Counting the bound states of the well e^(−r) + 12r²e^(−2r)

In the continuum in three dimensions, H = −∇² + V(r) (ħ = 1, mass ½), with V(r) = −12(e^(−r) + 12r²e^(−2r)). For E = 0, −7 and −14, limit the number N(ℓ) of levels below E with angular momentum ℓ, and the total Σ(2ℓ + 1)N(ℓ).

Limits and their constants are rounded outwards to the digits shown (lower ones down, upper ones up), before being turned into whole counts. The tables' limits and the percentages come from the printed numbers.

In t = ln r, N(ℓ) counts the levels of −d²/dt² − q below −λ², where λ = ℓ + ½ and q = r²(E − V). At E = 0, q = 12r²e^(−r) + 144r⁴e^(−2r), which peaks at r ≈ 2.0. As q ≤ 48.7 ≤ 7.5², only ℓ ≤ 6 can count (Hardy). Each nodal interval needs its own share of ∫q₊^p dt, where q₊ = max(q, 0) (Bargmann for p = 1, otherwise Glaser–Martin–Grosse–Thirring):
∫q₊ dt = 66, times 1/2, gives N ≤ 33.00/λ
∫q₊² dt = 319331/144 ≈ 2217.6, times 3/16, gives N ≤ 415.8/λ³
∫q₊⁴ dt ≈ 3680700, times 945/8192, gives N ≤ 424600/λ⁷
Solvable wells in t, with y ∝ r^b, give both limits. Pöschl and Teller's c + Ay/(1 + y)² has ⌈(√(A + b²/4) − 2√(λ² − c))/b − ½⌉ levels. A negative count means none. Interval arithmetic proves:
(a) Aimed at ℓ = 4, y = (r/1.9)² allows q ≥ −29.18 + 300y/(1 + y)², so N ≥ ⌈8.174 − √(λ² + 29.18)⌉.
(b) Aimed at ℓ = 0, y = (r/1.7)³ allows q ≥ −1.7 + 176y/(1 + y)², so N ≥ ⌈3.950 − 2√(λ² + 1.7)/3⌉.
(c) Aimed at ℓ = 4, y = (r/1.9)³ allows q ≤ 2.45 + 200y/(1 + y)², so N ≤ ⌈4.241 − 2√(λ² − 2.45)/3⌉ for λ² > 2.45.
(d) Aimed at ℓ = 0, y = (r/1.7)³ allows q ≤ 0.12 + 268y/(1 + y)², so N ≤ ⌈4.980 − 2√(λ² − 0.12)/3⌉.
The table has the three integral limits that depend on λ, which are to be rounded down, and the lettered ones, which are to be rounded up. Then come the range that all the limits prove, and the true N from a validated node count.
ℓ | p=1 | p=2 | p=4 | (a) | (b) | (c) | (d) | proved | N
0 | 66.0 | 3330 | 54400000 | 2.74 | 3.01 | none | 4.74 | 4–5 | 4
1 | 22.0 | 124 | 24900 | 2.56 | 2.62 | none | 4.01 | 3–5 | 4
2 | 13.2 | 26.7 | 696 | 2.22 | 2.07 | 2.95 | 3.33 | 3 | 3
3 | 9.43 | 9.70 | 65.994 | 1.73 | 1.46 | 2.16 | 2.66 | 2–3 | 2
4 | 7.34 | 4.57 | 11.4 | 1.14 | 0.82 | 1.43 | 1.99 | 2 | 2
5 | 6.00 | 2.50 | 2.79 | 0.46 | 0.18 | 0.73 | 1.33 | 1 | 1
6 | 5.08 | 1.52 | 0.87 | −0.28 | −0.47 | 0.04 | 0.66 | 0 | 0
The total, 74, is bracketed by 4 + 9 + 15 + 14 + 18 + 11 = 71 and 5 + 15 + 15 + 21 + 18 + 11 = 85. For ℓ ≤ 6, Bargmann alone allows 454, and all the integrals 318. Numerically, as λ rises from ½, N drops at λ ≈ 1.8287, 3.4146, 4.9013 and 6.3167. These have Σλ ≈ 16.4613 and Σλ³ ≈ 415.711, which are 50% and 99.98% of their Lieb–Thirring limits, 33.00 and 415.8.

At E = −7, q = −7r² + 12r²e^(−r) + 144r⁴e^(−2r), which peaks at r ≈ 1.6 and vanishes at 2.51. As q ≤ 26.77 ≤ 5.5², only ℓ ≤ 4 can count. The integrals are about 26.366, 497.22 and 252850, so N ≤ 13.19/λ, 93.23/λ³ and 29170/λ⁷.
Morse's c + A(2y − y²) has ⌈(√A − √(λ² − c))/|b| − ½⌉ levels.
(a) Aimed at ℓ = 3, y = (r/1.6)^(3/2) allows q ≥ −10.74 + 37(2y − y²), so N ≥ ⌈3.555 − 2√(λ² + 10.74)/3⌉.
(b) Aimed at ℓ = 0, y = (r/1.7)² allows q ≥ −0.87 + 25(2y − y²), so N ≥ ⌈2.000 − √(λ² + 0.87)/2⌉.
(c) Aimed at ℓ = 3, y = (r/1.5)⁴ allows q ≤ 4.26 + 96y/(1 + y)², so N ≤ ⌈2.000 − √(λ² − 4.26)/2⌉ for λ² > 4.26.
(d) Aimed at ℓ = 0, y = (r/1.5)³ allows q ≤ 0.02 + 112y/(1 + y)², so N ≤ ⌈3.063 − 2√(λ² − 0.02)/3⌉.
ℓ | p=1 | p=2 | p=4 | (a) | (b) | (c) | (d) | proved | N
0 | 26.4 | 746 | 3740000 | 1.34 | 1.47 | none | 2.75 | 2–3 | 2
1 | 8.80 | 27.7 | 1710 | 1.15 | 1.11 | none | 2.07 | 2–3 | 2
2 | 5.28 | 5.97 | 47.8 | 0.80 | 0.66 | 1.30 | 1.40 | 1–2 | 1
3 | 3.77 | 2.18 | 4.54 | 0.35 | 0.18 | 0.59 | 0.74 | 1 | 1
4 | 2.94 | 1.03 | 0.79 | −0.16 | −0.30 | 0.01 | 0.07 | 0 | 0
The total, 20, is bracketed by 2 + 6 + 5 + 7 = 20 and 3 + 9 + 10 + 7 = 29.

At E = −14, q = 2r²(−7 + 6e^(−r) + 72r²e^(−2r)), which peaks at r ≈ 1.3 and vanishes at 0.215 and 1.86. As q ≤ 12.42 ≤ 4.5², only ℓ ≤ 3 can count. The integrals are about 10.009, 88.603 and 9702.2, so N ≤ 5.005/λ, 16.62/λ³ and 1120/λ⁷.
(a) Aimed at ℓ = 0, y = (r/1.3)^(5/2) allows q ≥ −0.66 + 13(2y − y²), so N ≥ ⌈0.942 − 2√(λ² + 0.66)/5⌉.
(b) Aimed at ℓ = 0, y = (r/1.2)⁴ allows q ≤ 0.06 + 56y/(1 + y)², so N ≤ ⌈1.437 − √(λ² − 0.06)/2⌉.
ℓ | p=1 | p=2 | p=4 | (a) | (b) | proved | N
0 | 10.1 | 133 | 144000 | 0.56 | 1.22 | 1–2 | 1
1 | 3.34 | 4.93 | 65.6 | 0.25 | 0.70 | 1 | 1
2 | 2.01 | 1.07 | 1.84 | −0.11 | 0.20 | 0–1 | 0
3 | 1.43 | 0.39 | 0.18 | −0.50 | −0.30 | 0 | 0
The total, 4, is bracketed by 1 + 3 = 4 and 2 + 3 + 5 = 10.